Ising model on the quartz net, with J₁, J₂ and J₄

The infinite quartz net has sites (1,0,0), (0,1,1), (1,1,2), repeated with periods (2,0,0), (0,2,0) and (0,0,3), with metric R² = 2x² + 2xy + 2y² + z². Each site has a spin σ = ±1, and H = Σ J σᵢσⱼ, counting each pair once, with couplings labelled by symmetry class.

class | R² | example | pairs per site
1 | 3 | (1,0,0) to (0,1,1) | 2
2 | 6 | (1,0,0) to (1,1,2) | 2
4 | 8 | (1,0,0) to (1,2,0), ends share 1 class-1 neighbour | 2

Bound the ground-state energy per site, E₀, for (J₁, J₂, J₄) = (3, 1, 1), (−5, 2, 1) and (4, −1, 4).

With spatial averages C = ⟨σᵢσⱼ⟩, the energy per site is E = 2J₁C₁ + 2J₂C₂ + 2J₄C₄. An inequality that holds in every state of a small cluster can be averaged over all the cluster's symmetry images. That makes it a linear constraint on these moments in any configuration, periodic or not. Below, a, b, c, … are the values on a cluster's sites, in order, and brackets give the classes of their pairs. Each step adds a constraint that the last optimum violates, and minimizes E again. The steps were picked from a wider search, with the final certificate known.

For (3, 1, 1), E = 6C₁ + 2C₂ + 2C₄. Term by term, E ≥ −10 at the moments (C₁, C₂, C₄) = (−1, −1, −1).
On the triangle a (1,0,0), b (−1,2,0), c (0,1,1) [ac, bc in class 1; ab in 4], ⟨(a+b+c)²⟩ = 3 + 4C₁ + 2C₄ ≥ 1, as the sum is odd, so L₁ = 1 + 2C₁ + C₄ ≥ 0. It was −2 at the last optimum; now linear programming gives E ≥ −6 at (−1, −1, 1).
On the right triangle a (1,0,0), b (0,1,1), c (1,1,2) [ab, bc in 1; ac in 2], (a+b+c)² ≥ 1 gives L₂ = 1 + 2C₁ + C₂ ≥ 0. It was −2; now E ≥ −4 at (0, −1, −1).
On (1,0,0), (1,2,0), (1,1,2) [ac, bc in 2; ab in 4], (a+b+c)² ≥ 1 gives L₃ = 1 + 2C₂ + C₄ ≥ 0. It was −2; now E ≥ −10/3 at (−1/3, −1/3, −1/3).
The certificate is E + 10/3 = (5/3)L₁ + (4/3)L₂ + (1/3)L₃, in which no term is negative. From above, a search of periodic cells suggests σ = −1 only where 2x + y ≡ 0, 3 mod 4 (6-site cell). Per cell 8 of 12, 8 of 12 and 8 of 12 pairs are antiparallel, which matches the optimum, so E₀ = −10/3.
Relative to the ordering energy (a uniformly random configuration’s energy minus this one’s), 10/3, the gap went 200%, 80%, 20%, 0, and dropping one constraint reopens it to 80% (L₁), 80% (L₂) or 20% (L₃). For general couplings the multipliers are (J₁ − 2J₂ + 4J₄)/3 on L₁, (2J₁ + 2J₂ − 4J₄)/3 on L₂ and (2J₂ + 2J₄ − J₁)/3 on L₃. Varying J₄ alone, the proof holds for 1/2 ≤ J₄ ≤ 2. Below 1/2 the structure is beaten by σ = −1 only where z ≡ 0 mod 2 (6-site cell), with moments (−1, 1, 1). Above 2 it is beaten by σ = −1 only at (1,0,0), (3,0,0), (0,1,1), (0,3,1), (1,1,2), (3,3,2), with periods (0,0,3), (4,0,0), (0,4,0) (12-site cell), with moments (0, 0, −1).

For (−5, 2, 1), E = −10C₁ + 4C₂ + 2C₄. With L₁ to L₃, E ≥ −12 at (1, −1, 1).
On the sites of L₂, (a−b+c)² ≥ 1 gives L₄ = 1 − 2C₁ + C₂ ≥ 0. It was −2; now E ≥ −8 at (1, 1, −1).
On the sites of L₁, (a+b−c)² ≥ 1 gives L₅ = 1 − 2C₁ + C₄ ≥ 0. It was −2; now E ≥ −16/3 at (1/3, −1/3, −1/3).
The certificate is E + 16/3 = (1/3)L₃ + (10/3)L₄ + (5/3)L₅. Take σ = −1 only where 2x + y + 2z ≡ 0, 1 mod 4 (6-site cell). Per cell 4 of 12, 8 of 12 and 8 of 12 pairs are antiparallel, which matches the optimum, so E₀ = −16/3.
Relative to the ordering energy, 16/3, the gap went 125%, 50%, 0, and dropping one constraint reopens it to 13% (L₃), 125% (L₄) or 50% (L₅). As C₄ = −1/3 + (1/3)L₃ − (2/3)L₄ + (2/3)L₅, any configuration within ε of E₀ has −1/3 − (1/5)ε ≤ C₄ ≤ −1/3 + ε.

For (4, −1, 4), E = 8C₁ − 2C₂ + 8C₄. With L₁ to L₅, E ≥ −10 at (0, 1, −1).
On the sites of L₃, (a+b−c)² ≥ 1 gives L₆ = 1 − 2C₂ + C₄ ≥ 0. It was −2; now E ≥ −8 at (0, 0, −1).
The certificate is E + 8 = 4L₁ + L₆ + 3(1 + C₄). Take σ = −1 only at (1,0,0), (3,0,0), (0,1,1), (0,3,1), (1,1,2), (3,3,2), with periods (0,0,3), (4,0,0), (0,4,0) (12-site cell). Per cell 12 of 24, 12 of 24 and 24 of 24 pairs are antiparallel, which matches the optimum, so E₀ = −8.
Relative to the ordering energy, 8, the gap went 25%, 0, and dropping one constraint reopens it to 50% (L₁) or 25% (L₆). The simpler choice of σ = −1 only where 2x + y ≡ 0, 3 mod 4 (6-site cell) has moments (−1/3, −1/3, −1/3), so the certificate's nonzero terms are L₆ = 4/3 and 1 + C₄ = 2/3, and it lies 4/3 + 3·(2/3) = 10/3 above the lower bound.

The searches whose results were kept took 0.7 s.